Testing a local energy with a kink for a quadratic-plus-cubic potential on the line

A particle on the line has H = −d²/dx² + V with V = 9|x|³ − 4x² (ħ²/2m = 1). E₀ is its lowest energy. It is claimed that ξ = exp(|x|/2 − 5x²/4) has Hξ/ξ ≥ C = 2 for x ≠ 0, and hence that E₀ ≥ C. Check the argument and its conclusion.

Bounds are rounded outwards (lower ones down, upper ones up). Gaps and percentages come from the rounded numbers as printed.

The ground state has no node, so work among even states. By symmetry all formulas are written for x > 0.

With W = −ξ′/ξ = 5x/2 − 1/2 and U = V + W′ − W²,
  W′ = 5/2 and W² = 25x²/4 − 5x/2 + 1/4
  U = 9x³ − 41x²/4 + 5x/2 + 9/4
  U − 2 = 9x³ − 41x²/4 + 5x/2 + 1/4 = (x − 3/5)²(9x + 3/20) + (2/5)(x − 7/10)² ≥ 0
so the premise is right. But W jumps from 1/2 to −1/2 at the origin, which adds −δ(x) to U. The argument proves only H + δ(x) ≥ 2.

The state ψ = e^(−a²x²/2) has ⟨xⁿ⁺²⟩/⟨xⁿ⟩ = (n + 1)/(2a²) and ⟨x⟩ = 1/(√π·a), and kinetic energy a²/2. So ⟨H⟩ = a²/2 + 9/(√π·a³) − 2/a², which has a minimum near a = 1.55, and a = 3/2 gives E₀ ≤ 9/8 + 8/(3√π) − 8/9 = 17/72 + 8/(3√π) < 1.741. That is less than C, so the conclusion is false.

A valid lower bound. For real W(x), integrating ‖ψ′ + Wψ‖² by parts gives H = A†A + U, with A = d/dx + W and U = V + W′ − W² (W(0) = 0 leaves no boundary term). As A†A ≥ 0, E₀ ≥ inf U, and a number lies under U if the difference can be written with no negative term. With W = ax, U = 9x³ − (a² + 4)x² + a, and inf U is largest near a = 1.78. For W = 2x,
  W′ = 2 and W² = 4x²
  U = 9x³ − 8x² + 2
  U − 1 = 9x³ − 8x² + 1 = 9x(x − 2/3)² + 4(x − 1/2)² ≥ 0
so E₀ ≥ 1.

So 1.000 ≤ E₀ ≤ 1.741, a gap of 41% of the zero-point energy (1.82). Numerically (uncertified) E₀ ≈ 1.7029. On the same scale the lower bound misses it by 39%, and the upper by 2.1%. C = 2 lies above the numerical E₀ by 16% of that scale.